Cluster expansion of a lattice gas on the Shastry–Sutherland lattice: how to share the energy among clusters

The infinite Shastry–Sutherland lattice has sites (1,−2), (−2,−1), (2,1), (−1,2), repeated with periods (6,0) and (0,6), with metric R² = x² + y². Each site has an occupation n = 0 or 1, and H = Σ V nᵢnⱼ + Σ W nᵢnⱼnₖ − Σ μ nᵢ, counting each pair once, with couplings labelled by symmetry class. W acts on every image of the triangle (2,1), (−1,2), (1,4) (1 per site).

class | R² | example | pairs per site
1 | 8 | (4,−1) to (2,1) | 1/2
2 | 10 | (2,1) to (−1,2) | 2
3 | 20 | (−2,−1) to (2,1) | 1

Bound the ground-state energy per site, E₀, for (V₁, V₂, V₃, W, μ) = (4, 3, 1, 2, 6), (5, 3, −3, 1, 7) and (8, 4, 1, 3, 26).

With spatial averages θ = ⟨n⟩, P = ⟨nᵢnⱼ⟩ and T = ⟨nᵢnⱼnₖ⟩, the energy per site is E = (1/2)V₁P₁ + 2V₂P₂ + V₃P₃ + WT − μθ. If a cluster's energy ε averages to E over its symmetry images, then E₀ ≥ min ε. Equal shares divide each coefficient by the number of such terms in the cluster. Optimized shares, from a linear program, move weight between terms that are congruent under the lattice's symmetries. Consistent marginals also allow differences of congruent products that are not in H, which average to zero too. Every bound is checked exactly on all states. The clusters need not be nested, and a site's letter also stands for its value.

sites | cluster | terms in θ, P₁, P₂, P₃, T | states up to symmetry
5 | a (−2,−1), b (2,1), c (−1,2), d (1,4), e (4,5) | 5, 1, 4, 2, 1 | 20
8 | a (5,−4), b (1,−2), c (7,−2), d (4,−1), e (2,1), f (−1,2), g (5,2), k (1,4) | 8, 3, 8, 4, 4 | 84
10 | a (2,−5), b (−1,−4), c (1,−2), d (−2,−1), e (4,−1), f (2,1), g (8,1), k (5,2), l (7,4), m (4,5) | 10, 3, 12, 4, 6 | 312
12 | a (2,−5), b (−1,−4), c (−5,−2), d (1,−2), e (−2,−1), f (4,−1), g (−4,1), k (2,1), l (−1,2), m (5,2), o (1,4), p (−2,5) | 12, 4, 16, 6, 8 | 1044

The 5-site cluster can be checked by hand. The table below lists its states up to symmetry, with their sums of the terms in θ, P₁, P₂, P₃, T, and their energies.
For (4, 3, 1, 2, 6), equal shares for (θ, P₁, P₂, P₃, T) are (−6/5, 2, 3/2, 1/2, 2), which gives ε₁ ≥ −13/5. Adding (7/10)(a + e) − (3/10)(c + d) − (4/5)b, which averages to 0, gives ε₁′ ≥ −2.
For (5, 3, −3, 1, 7), equal shares are (−7/5, 5/2, 3/2, −3/2, 1), which gives ε₂ ≥ −36/5. Adding (53/30)(a + e) − (53/30)(c + d) − (11/30)(ac + de) + (11/30)(bc + bd), which averages to 0, gives ε₂′ ≥ −23/6.
For (8, 4, 1, 3, 26), equal shares are (−26/5, 4, 2, 1/2, 3), which gives ε₃ ≥ −79/5. Adding (14/5)(a + e) − (14/5)(c + d) − (1/10)(ac + de) + (1/10)(bc + bd), which averages to 0, gives ε₃′ ≥ −13.

abcde | sums of its terms | 10ε₁ | 2ε₁′ | 10ε₂ | 30ε₂′ | 10ε₃ | 10ε₃′
00000 | 0, 0, 0, 0, 0 | 0 | 0 | 0 | 0 | 0 | 0
00001 | 1, 0, 0, 0, 0 | −12 | −1 | −14 | 11 | −52 | −24
00010 | 1, 0, 0, 0, 0 | −12 | −3 | −14 | −95 | −52 | −80
00011 | 2, 0, 1, 0, 0 | −9 | −1 | −13 | −50 | −84 | −85
00101 | 2, 0, 0, 0, 0 | −24 | −4 | −28 | −84 | −104 | −104
00110 | 2, 1, 0, 0, 0 | −4 | −2 | −3 | −115 | −64 | −120
00111 | 3, 1, 1, 0, 0 | −1 | 0 | −2 | −70 | −96 | −125
01000 | 1, 0, 0, 0, 0 | −12 | −4 | −14 | −42 | −52 | −52
01001 | 2, 0, 0, 1, 0 | −19 | −4 | −43 | −76 | −99 | −71
01010 | 2, 0, 1, 0, 0 | −9 | −4 | −13 | −81 | −84 | −111
01011 | 3, 0, 2, 1, 0 | −1 | −1 | −27 | −81 | −111 | −111
01101 | 3, 0, 1, 1, 0 | −16 | −4 | −42 | −115 | −131 | −130
01110 | 3, 1, 2, 0, 1 | 34 | 4 | 23 | −15 | −46 | −100
01111 | 4, 1, 3, 1, 1 | 42 | 7 | 9 | −15 | −73 | −100
10001 | 2, 0, 0, 0, 0 | −24 | −2 | −28 | 22 | −104 | −48
10011 | 3, 0, 1, 0, 0 | −21 | −2 | −27 | −39 | −136 | −109
10111 | 4, 1, 2, 0, 0 | 2 | 2 | −1 | −25 | −128 | −130
11001 | 3, 0, 0, 2, 0 | −26 | −4 | −72 | −110 | −146 | −90
11011 | 4, 0, 2, 2, 0 | −8 | −1 | −56 | −115 | −158 | −130
11111 | 5, 1, 4, 2, 1 | 50 | 10 | −5 | −15 | −100 | −100

For (4, 3, 1, 2, 6), take particles only where y ≡ 1, 5 mod 9 (12-site cell). Its moments (θ, P₁, P₂, P₃, T) are (1/3, 0, 0, 1/6, 0), so E₀ ≤ −11/6. The table gives a lowest state of each cluster under equal shares, and its lower bounds. Gaps, in brackets, are relative to the ordering energy (a uniformly random configuration’s energy minus this one’s), −1/2 + 11/6 = 4/3. Consistent marginals gain nothing over optimized shares on these clusters.

sites | lowest state | equal | optimized
5 | 11001 | −13/5 (58%) | −2 (13%)
8 | 01100011 | −5/2 (50%) | −11/6
10 | 1001011001 | −5/2 (50%) | −11/6
12 | 101000001101 | −17/8 (22%) | −11/6

So E₀ = −11/6. On 5 sites equal shares pick 11001, which, averaged over the cluster's symmetries, gives ⟨c⟩ = 0 but ⟨a⟩ = 1, although these are congruent.

For (5, 3, −3, 1, 7), take particles only where x ≡ 1 mod 2 (4-site cell). Its moments are (1/2, 1/2, 0, 1/2, 0), so E₀ ≤ −15/4. Gaps, in brackets, are relative to the ordering energy, −2 + 15/4 = 7/4. Consistent marginals gain nothing over optimized shares on these clusters.

sites | lowest state | equal | optimized
5 | 11001 | −36/5 (197%) | −23/6 (4.8%)
8 | 11100111 | −79/12 (162%) | −15/4
10 | 1001111001 | −191/30 (150%) | −15/4
12 | 111001100111 | −31/6 (81%) | −15/4

So E₀ = −15/4.

For (8, 4, 1, 3, 26), take vacancies only where y ≡ 1, 5 mod 9 (12-site cell). Its moments are (2/3, 1/3, 1/3, 1/2, 0), so E₀ ≤ −77/6. Gaps, in brackets, are relative to the ordering energy, −75/8 + 77/6 = 83/24. Consistent marginals gain nothing over optimized shares on these clusters.

sites | lowest state | equal | optimized
5 | 11011 | −79/5 (86%) | −13 (4.8%)
8 | 11100111 | −95/6 (87%) | −77/6
10 | 1101111011 | −79/5 (86%) | −77/6
12 | 111001100111 | −44/3 (53%) | −77/6

So E₀ = −77/6.

The linear programs for the two largest clusters took 0.1 s on 10 sites and 0.4 s on 12 sites.